Density-matrix bounds for HSN⁻ as N–S–H bends, (9e, 7o)

The model geometry is Cs, with these bond lengths in Å: N–S 1.58; S–H 1.52. Angle: H–S–N 114°. From there the angle N–S–H is set to θ = 90°, 105°, 120°, 135°, 150°, 165° and 180°. At each point H is the Coulomb Hamiltonian of 9 electrons in the 7 natural orbitals of a ²A″ CASSCF/cc-pVDZ solution, with 8 inner orbitals (7 a′, 1 a″) kept full. This finite model is defined by its integrals in double precision, and its lower bounds say nothing about the continuum.

Orbitals at 120° (Cs labels; main atomic weights):
1 (a′): σ(S–H); S 3p 57%, H 1s 36%
2 (a″): π(N–S); S 3p 83%, N 2p 17%
3 (a′): σ(N–S); N 2p 53%, S 3p 44%
4 (a′): nonbonding; N 2p 69%, H 1s 21%
5 (a″): π*(N–S); N 2p 80%, S 3p 17%
6 (a′): σ*(S–H); S 3p 32%, H 1s 31%, N 2p 24%
7 (a′): σ*(N–S); S 3p 43%, N 2p 34%

E(θ) is H's lowest doublet eigenvalue, in millihartree (mEh) from −452.433 hartree. The correlation energy will mean its depth below Φ, the high-spin determinant of these orbitals with most weight in that state (or the lowest, where none has any). How do the lower bounds hold up along this path, and what do they prove about its shape?

Energy bounds are rounded outwards (lower ones down, upper ones up). The gaps and percentages that follow come from the printed numbers.

⟨H⟩ is linear in the one- and two-electron density matrices (the moments), so its minimum under conditions that every state obeys is a lower bound, here certified in interval arithmetic. The minimizing moments are called the optimum. With annihilators a, occupations n = a†a and their total N, ⟨B†B⟩ ≥ 0 for any linear combination B of monomials aa (D), a†a† (Q) or a†a (G). For aaa (T1) or a†aa (T2), the three-electron terms cancel in ⟨B†B + BB†⟩ ≥ 0. With S_z = S = 1/2, the sum rules are ⟨X(N↑ − 5)⟩ = ⟨X(N↓ − 4)⟩ = ⟨XS₊⟩ = 0 for X = 1 or a†a.

Full CI gives the trial state Ψ (²A″), which is numerically exact, so the gaps below are the lower bounds' own slack.
θ | natural occupations | weight of Φ | correlation energy | E ≤
90° | 1.99 1.99 1.97 1.94 1.01 0.07 0.04 | 0.94 | 70.5 | −50.663
105° | 1.99 1.99 1.97 1.94 1.01 0.07 0.04 | 0.94 | 73.4 | −73.913
120° | 1.99 1.98 1.97 1.94 1.02 0.07 0.03 | 0.94 | 77.0 | −76.894
135° | 1.99 1.98 1.97 1.92 1.02 0.09 0.03 | 0.93 | 82.2 | −64.292
150° | 1.99 1.98 1.97 1.90 1.02 0.12 0.03 | 0.92 | 89.1 | −39.355
165° | 1.99 1.98 1.97 1.85 1.02 0.17 0.03 | 0.89 | 98.0 | −4.596
180° | 1.98 1.98 1.97 1.02 1.02 1.00 0.03 | < 0.01 | 96.6 | 33.115
At 180°, Φ is a poor reference. It may lie well above the Hartree–Fock determinant, which would make the relative gaps there look smaller.

Lower bounds, with each gap as a share of the correlation energy:
θ | DQ | DQG | DQG+T1 | DQG+T1+T2
90° | −362 (442%) | −55.04 (6.2%) | −53.45 (4.0%) | −50.994 (0.47%)
105° | −394 (436%) | −78.13 (5.7%) | −76.72 (3.8%) | −74.274 (0.49%)
120° | −406 (427%) | −81.41 (5.9%) | −79.88 (3.9%) | −77.272 (0.49%)
135° | −401 (410%) | −69.53 (6.4%) | −67.66 (4.1%) | −64.666 (0.45%)
150° | −385 (388%) | −45.62 (7.0%) | −43.30 (4.4%) | −39.722 (0.41%)
165° | −369 (372%) | −12.13 (7.7%) | −9.32 (4.8%) | −4.992 (0.40%)
180° | −386 (434%) | 23.45 (10%) | 26.94 (6.4%) | 32.581 (0.55%)
mean seconds | 0.4 | 0.7 | 1.3 | 8.5

Next is the DQG optimum, uncertified. An eigenvalue is the least value of a condition's mean square over B with coefficients of norm 1 (– if above −10⁻⁵). At 180° another doublet is so close that the optimum may resemble a mixture of states.
θ | DQG gap | largest difference from Ψ's occupations | T1 eigenvalue | T2 eigenvalue | gap closed by T1
90° | 4.377 | 0.012 | −0.0046 | −0.0066 | 36%
105° | 4.217 | 0.0089 | −0.0039 | −0.0055 | 33%
120° | 4.516 | 0.0084 | −0.0041 | −0.0058 | 34%
135° | 5.238 | 0.010 | −0.0052 | −0.0071 | 36%
150° | 6.265 | 0.015 | −0.0067 | −0.0089 | 37%
165° | 7.534 | 0.021 | −0.0086 | −0.011 | 37%
180° | 9.665 | 0.063 | −0.0097 | −0.013 | 36%

At 120°, Ψ has the leading weights |2222100⟩ 0.938, |2220120⟩ 0.019, |2211111⟩ 0.010 (digits are occupations of that point's natural orbitals, in order). The DQG optimum violates T1, for example on orbitals 1 [σ(S–H)], 4 [nonbonding] and 6 [σ*(S–H)]. For B = a₆↓a₄↓a₁↓ (braces are anticommutators), {B†, B} = n₁↓n₄↓n₆↓ + (1−n₁↓)(1−n₄↓)(1−n₆↓) = 1 − n₁↓ − n₄↓ − n₆↓ + n₁↓n₄↓ + n₁↓n₆↓ + n₄↓n₆↓ has the mean 0.0007 in Ψ, but −0.0013 in that optimum. Alone, this inequality gives E ≥ −81.33, closing 1.8% of the gap.

That optimum also violates T2, for example on orbitals 3 [σ(N–S)], 6 [σ*(S–H)] and 7 [σ*(N–S)]. Take B₁ = a†₆↑a₇↓a₃↑ and B₂ = a†₆↓a₇↓a₃↓.
rounded mean of | Ψ | DQG
{B₁†, B₁} = n₃↑(1−n₆↑)n₇↓ + (1−n₃↑)n₆↑(1−n₇↓) = n₆↑ − n₃↑n₆↑ + n₃↑n₇↓ − n₆↑n₇↓ | 0.0078 | 0.0074
{B₂†, B₂} = n₃↓(1−n₆↓)n₇↓ + (1−n₃↓)n₆↓(1−n₇↓) | 0.0016 | −0.0002
{B₁†, B₂} = −[n₇↓ + (1−n₇↓)]a†₃↑a†₆↓a₆↑a₃↓ = −a†₃↑a†₆↓a₆↑a₃↓ | −0.0014 | −0.0028
The last column's −0.0002 for B₂ is already impossible, and the cross term makes it worse. For B = B₁ + 2B₂, ⟨B†B + BB†⟩ = 0.0074 − 4×0.0002 − 4×0.0028 = −0.0046, against 0.0086 in Ψ. Alone, this 2×2 block gives E ≥ −81.39, closing 0.4% of the gap.

At 180°, where the DQG gap is largest in mEh, Ψ has the leading weights |2221110⟩ 0.961, |1122210⟩ 0.0069, |1212111⟩ 0.0060. The DQG optimum violates T1, for example on orbitals 3 [σ(N–S)], 6 [σ*(S–H)] and 7 [σ*(N–S)]. For B = a₇↓a₆↓a₃↓, {B†, B} = n₃↓n₆↓n₇↓ + (1−n₃↓)(1−n₆↓)(1−n₇↓) = 1 − n₃↓ − n₆↓ − n₇↓ + n₃↓n₆↓ + n₃↓n₇↓ + n₆↓n₇↓ has the mean 0.001 in Ψ, but −0.005 in that optimum. Alone, this inequality gives E ≥ 23.75, closing 3.1% of the gap.

That optimum also violates T2, for example on orbitals 1 [π(N–S)], 3 [σ(N–S)], 4 [π*(N–S)], 6 [σ*(S–H)] and 7 [σ*(N–S)]. Take B₁ = a†₁↓a₆↓a₃↓ and B₂ = a†₄↓a₇↓a₃↓.
rounded mean of | Ψ | DQG
{B₁†, B₁} = (1−n₁↓)n₃↓n₆↓ + n₁↓(1−n₃↓)(1−n₆↓) = n₁↓ − n₁↓n₃↓ − n₁↓n₆↓ + n₃↓n₆↓ | 0.0131 | 0.0221
{B₂†, B₂} = n₃↓(1−n₄↓)n₇↓ + (1−n₃↓)n₄↓(1−n₇↓) | 0.0055 | −0.0011
{B₁†, B₂} = −[n₃↓ + (1−n₃↓)]a†₄↓a†₆↓a₇↓a₁↓ = −a†₄↓a†₆↓a₇↓a₁↓ | −0.0048 | −0.0083
The last column's −0.0011 for B₂ is already impossible, and the cross term makes it worse. For B = B₁ + 2B₂, ⟨B†B + BB†⟩ = 0.0221 − 4×0.0011 − 4×0.0083 = −0.0155, against 0.0159 in Ψ. Alone, this 2×2 block gives E ≥ 23.50, closing 0.5% of the gap.

One point's lower bound and another's upper bound enclose E(180°) − E(120°), which the trial energies put at 110.009.
conditions | at least | at most | width over that
DQG | 23.45 − (−76.894) = 100.344 | 33.115 − (−81.41) = 114.525 | 13%
DQG+T1 | 26.94 − (−76.894) = 103.834 | 33.115 − (−79.88) = 112.995 | 8.3%
DQG+T1+T2 | 32.581 − (−76.894) = 109.475 | 33.115 − (−77.272) = 110.387 | 0.83%
DQG+T1 proves that 120° is the lowest of these points in this orbital space, whereas DQG cannot rule out 105°.